Boundary terms in a cluster bound for the attractive Hubbard model on a chain with hexagons and six sites per cell at n = 1/3

Spin-½ electrons move on an infinite one-dimensional lattice with sites A, B, C, D, E and F in each cell. Each cell's bonds, with the far end's cell offset in brackets, are of four types:
  α: A–B, C–F
  β: A–E, D–F, D–A(1), E–F(1)
  γ: B–C
  δ: D–E
Coordination numbers are 3 for A, D, E and F, and 2 for B and C.

  H = −Σ_bonds t T_ij + Σ_sites U d_i,

with T_ij = Σ_σ (c†_iσ c_jσ + h.c.), n_i = n_i↑ + n_i↓ and d_i = n_i↑ n_i↓. Here t = 1 and U = −3. There are n = 1/3 electrons per site, or 2 per cell, and e is the ground-state energy per site.

Take the cluster D0 E0 A1 B1 C1 E1, with sites numbered 1 to 6 in that order. Sites are named by position, so B1 is site B of cell 1. Which equalities between the means of equivalent operators raise its lower bound on e most, starting from equal weights?

Bounds are rounded outwards (lower ones down, upper ones up). Gaps and percentages come from the printed numbers.

Averaging a ground state over the lattice's symmetries keeps its energy and gives equivalent terms equal means. The equivalent sites are A ~ F, B ~ C and D ~ E. So if a cluster operator h has the same total coefficient, for each type of term, as one cell of H − μ Σ n_i, then 6e − 2μ = ⟨h⟩, which is at least the lowest level λ of h over all sectors of particle number and Sᶻ. Each bound has its own best μ, and a cluster's means refer to a mixture of the lowest states of h with the right density. The cluster has the bonds α 34, β 13 36, γ 45, δ 12. Equal weights give
  h = −2(T_13 + T_34 + T_36) − (T_12 + T_45) − 6 d_3 − 3(d_4 + d_5) − 2(d_1 + d_2 + d_6) − μ[2 n_3 + (n_4 + n_5) + (2/3)(n_1 + n_2 + n_6)],
and e ≥ −1.1754 at μ ≈ −3.47. The largest sector has 400 states. Some of the means that should agree are (uncertified)
  d_4 0.025, d_5 0.0003;
  d_1 0.258, d_2 0.016, d_6 0.081;
  T_13 1.167, T_36 0.782;
  n_4 0.176, n_5 0.011;
  n_1 0.852, n_2 0.135, n_6 0.373.

Upper bounds come from trial states. Uncorrelated sites, filled at random so as to minimize just the on-site terms, have energy −0.5. A BCS state (on-site pair amplitudes up to 0.26) gives e ≤ −0.9004. Matrix-product states of bond dimension 16, 40 and 100 give e ≤ −0.9091, −0.9209 and −0.9237. A gap is the distance from a lower bound to −0.9237, relative to the energy −0.5 + 0.9237 = 0.4237 gained over the uncorrelated sites.

If operators O₁ and O₂ are equivalent in the lattice, a multiple of O₁ − O₂ may be added to h, and the best one forces ⟨O₁⟩ = ⟨O₂⟩. We write P_ij = c†_i↑ c†_i↓ c_j↓ c_j↑ + h.c., X_ij = Σ_σ (c†_iσ c_jσ + h.c.) n_i,−σ, Y_ij = Σ_σ (c†_iσ c_jσ + h.c.)(n_i,−σ − n_j,−σ)² and R_kij = c†_k↑ c†_k↓ (c_i↓ c_j↑ + c_j↓ c_i↑) + h.c. For the five types of operator whose means disagree most, among simple ones on up to three orbitals, imposing just the most violated relation gives
  n_1 − n_2, with mean 0.717: e ≥ −1.1264;
  T_14 − T_25, with mean 0.636: e ≥ −1.1124;
  Y_14 − Y_25, with mean 0.400: e ≥ −1.1393;
  T_13 − T_36, with mean 0.385: e ≥ −1.1680;
  Y_13 − Y_36, with mean 0.385: e ≥ −1.1691.
Each step below makes such trials and keeps the best, reoptimizing all coefficients. An arrow is a translation, and ~ another symmetry.
step | O₁ | O₂ | their sites | ⟨O₁⟩, ⟨O₂⟩ before | both after | lower bound | its rise as a share of the starting gap
1 | T_14 | T_25 | D0 B1 ~ E0 C1 | 0.707, 0.071 | 0.183 | −1.1124 | 25%
2 | n_1 | n_2 | D0 ~ E0 | 0.799, 0.236 | 0.457 | −1.0923 | 8.0%
3 | X_25 | X_14 | E0 C1 ~ D0 B1 | 0.159, 0.073 | 0.110 | −1.0842 | 3.2%
4 | R_215 | R_124 | E0 D0 C1 ~ D0 E0 B1 | 0.143, 0.043 | 0.101 | −1.0804 | 1.5%
5 | P_25 | P_14 | E0 C1 ~ D0 B1 | 0.074, 0.033 | 0.055 | −1.0795 | 0.4%
6 | R_356 | R_315 | A1 C1 E1 ~ A1 D0 C1 | 0.127, 0.093 | 0.104 | −1.0787 | 0.3%
7 | T_15 | T_24 | D0 C1 ~ E0 B1 | 0.353, 0.335 | 0.353 | −1.0785 | 0.1%
8 | X_36 | X_31 | A1 E1 ~ A1 D0 | 0.267, 0.246 | 0.256 | −1.0783 | 0.1%
9 | T_15 | T_56 | D0 C1 ~ C1 E1 | 0.356, 0.332 | 0.349 | −1.0776 | 0.3%
10 | Y_36 | Y_13 | A1 E1 ~ D0 A1 | 0.542, 0.518 | 0.526 | −1.0771 | 0.2%
11 | n_1 | n_6 | D0 ~ E1 | 0.474, 0.452 | 0.459 | −1.0766 | 0.2%

At step 3 the largest mismatch, 0.099 between Y_46 and Y_14, would have gained 0.0017, against 0.0081 for the one kept. Steps 1, 3, 4, 5, 6, 7, 8, 9 and 10 bring in operators that h did not contain. Rounded to three decimals, the final certificate, at μ = −2.945, adds to h
  1.761(T_14 − T_25) + 0.635(n_1 − n_2) + 1.459(X_25 − X_14) + 0.341(R_215 − R_124) + 0.24(P_25 − P_14) + 0.36(R_356 − R_315) + 0.144(T_15 − T_24) − 1.089(X_36 − X_31) − 0.162(T_15 − T_56) + 0.79(Y_36 − Y_13) + 0.534(n_1 − n_6).
With 0, 1, 2, … electrons the lowest levels are about 0.00, −0.17, −0.569, −0.43, −0.38, 0.05, 0.34, 2.13, 3.39, 5.75, 7.02, 13.61, 17.34. The proved minimum gives e ≥ [−0.5694 − 2.945 × 2]/6 ≥ −1.0766.

Optimizing the weights of H's terms imposes 7 relations and gives −1.0786. Whole families, with S_i the spin at i and S_ij = ½ c†_i σ c_j + h.c. (σ being the Pauli matrices), add to that:
family | more relations | lower bound | share of that gap closed
+ n_k T_ij | 21 | −1.0768 | 1.2%
+ n_i n_j | 5 | −1.0769 | 1.1%
+ R_kij | 21 | −1.0772 | 0.9%
+ X_ij | 14 | −1.0773 | 0.8%
+ S_k·S_ij | 21 | −1.0774 | 0.8%
+ S_i·S_j | 5 | −1.0774 | 0.8%
+ Y_ij | 5 | −1.0774 | 0.8%
+ T_ij | 4 | −1.0778 | 0.5%
+ the families on up to two orbitals together | 57 | −1.0766 | 1.3%
The single families' largest mismatches at the optimized weights are n_2 T_15 0.086 against n_1 T_24 0.064; n_2 n_5 0.022 against n_1 n_4 0.013; R_125 0.138 against R_214 0.104; X_25 0.138 against X_14 0.104; S_1·S_24 −0.048 against S_2·S_15 −0.064; S_1·S_4 −0.009 against S_2·S_5 −0.017; Y_25 0.176 against Y_14 0.132; T_56 0.367 against T_15 0.347.
The families P_ij, n_i d_j, d_i d_j, d_k T_ij, n_k n_i n_j, n_k S_i·S_j and d_k S_i·S_j, with 93 relations in all, gain next to nothing alone and have no row. The last row took 1 s from a warm start, and the eleven chosen relations reach 100% of its gain over their starting point.

The gap 0.1529 of the best bound splits among the terms of H by the difference of their uncertified means:
term | coefficient per site | mean in the bound | in the best trial state | part of the gap
d_i on A and F | −1 | 0.0999 | 0.1212 | −0.021
d_i on B and C | −1 | 0.0071 | 0.0296 | −0.023
d_i on D and E | −1 | 0.1056 | 0.1115 | −0.006
T_ij on α bonds | −1/3 | 0.3649 | 0.4068 | −0.014
T_ij on β bonds | −2/3 | 0.8612 | 0.5993 | 0.175
T_ij on γ bonds | −1/6 | 0.1573 | 0.2002 | −0.007
T_ij on δ bonds | −1/6 | 0.8519 | 0.5582 | 0.049

Result: −1.0766 ≤ e ≤ −0.9237, a gap of 36%. The lower bound comes from step 11, as worked above. The best mean-field energy found, −0.9004, is too high by 0.0233 to 0.1762.